Exact dimer ground states of a spin-½ chain with two dimers per cell

Each cell n ∈ ℤ has spins aₙ, bₙ, cₙ and dₙ of length ½ (ħ = 1), in that order. With Tₙ = aₙ + bₙ and Uₙ = cₙ + dₙ,

H = D + λV, D = Σₙ [0.5 Tₙ² + 0.5 Uₙ²], V = Σₙ [dₙ·Tₙ₊₁ + cₙ·Tₙ + 2 dₙ·Tₙ + bₙ₊₁·Uₙ].

Singlets on these dimers have energy 0. Bracket the range −λ₋ ≤ λ ≤ λ₊ in which no state is lower.

Bounds are rounded outwards (lower ones down, upper ones up), but values after ≈ are rounded to the nearest. Percentages come from the printed bounds.

If C is a spin, or a sum of spins, outside a dimer of total spin T, and has length at most ℓ, then −r T²/2 ≤ C·T ≤ ℓ T²/2, with r = 1 for ℓ = ½ and ℓ + 1 otherwise, the triplet being the worst case. H ≥ 0 as long as each dimer's term in D pays for its terms in λV.

For λ > 0, the terms of V, grouped by dimer, obey (dₙ₋₁ + cₙ + dₙ)·Tₙ + dₙ·Tₙ ≥ −(5/2 + 1) Tₙ²/2 and bₙ₊₁·Uₙ ≥ −Uₙ²/2, so λ₊ ≥ 2/7. H is also the sum of the translates of

0.375 T₁² + 0.125 T₂² + 0.5 U₁² + λ[d₁·T₂ + c₁·T₁ + 2 d₁·T₁ + b₂·U₁],

which on a₁…b₂ first turns negative at |λ| = 0.5193 for total spin 0, 0.5059 for 1 and 0.7814 for 2 (and no sooner for any other), so λ₊ ≥ 0.505.

Any state with ⟨λV⟩ < 0 wins once |λ| > ⟨D⟩/|⟨V⟩|. Trial states that gained little or nothing are left out. As a product state that repeats every cell, couple a₁ + b₂ (spin 1) with d₁ to total spin ½, pointing up, so that, for example, ⟨a₁·d₁⟩ = −1/2, ⟨aᶻ₁⟩ = 1/3 and ⟨dᶻ₁⟩ = −1/6; point c₁ down. Per cell this has ⟨D⟩ = 61/36 and ⟨V⟩ = −8/3, so λ₊ ≤ 61/96 ≈ 0.6354. The best state of a finite run, with singlets elsewhere, gives λ₊ ≤ 0.6118 on c₁…d₂ (total spin 0), 0.5751 on c₁…b₃ (0), 0.5669 on c₁…d₃ (0) and 0.5582 on c₁…b₄ (0). Matrix-product states of bond dimension χ give λ₊ ≤ 1.9386/3.5218 ≤ 0.5505 (χ = 4), 1.8576/3.4383 ≤ 0.5403 (χ = 8) and 1.8409/3.4208 ≤ 0.5382 (χ = 16). The shares printed above for a₁…b₂ are rounded, so its optimized bound below is higher. Sharing each term among its copies in a cluster, equally or optimally, gives these lower bounds on λ₊:

best cluster tried of each length | equal shares | optimized | short of 0.5382 by | time
a₁…b₂ | 0.458 | 0.506 | 6.0% | 0.04 s
d₁…b₃ | 0.430 | 0.506 | 6.0% | 0.04 s
c₁…b₃ | 0.322 | 0.509 | 5.4% | 0.07 s
d₁…d₃ | 0.452 | 0.515 | 4.3% | 0.1 s
a₁…b₃ | 0.480 | 0.526 | 2.3% | 0.3 s
d₁…b₄ | 0.457 | 0.526 | 2.3% | 1 s
c₁…b₄ | 0.410 | 0.527 | 2.1% | 5 s

So 0.527 ≤ λ₊ ≤ 0.5382. The lower bound comes from the row c₁…b₄, and the upper from the state with χ = 16, by separate certificates that are not printed.

For λ < 0, the terms of −V, grouped by dimer, obey −(dₙ₋₁ + cₙ + dₙ)·Tₙ − dₙ·Tₙ ≥ −(3/2 + 1/2) Tₙ²/2 and −bₙ₊₁·Uₙ ≥ −(1/2) Uₙ²/2, so λ₋ ≥ 1/2. H is also the sum of the translates of

0.25 T₁² + 0.25 T₂² + 0.5 U₁² + λ[d₁·T₂ + c₁·T₁ + 2 d₁·T₁ + b₂·U₁],

which on a₁…b₂ first turns negative at |λ| = 1.3874 for total spin 1, 0.8155 for 2 and 0.8000 for 3 (and no sooner for any other), so λ₋ ≥ 0.8.

As a product state that repeats every cell, point a₁, b₁, c₁, d₁ up. Per cell this has ⟨D⟩ = 2 and ⟨V⟩ = 5/2, so λ₋ ≤ 4/5. So λ₋ = 4/5 exactly.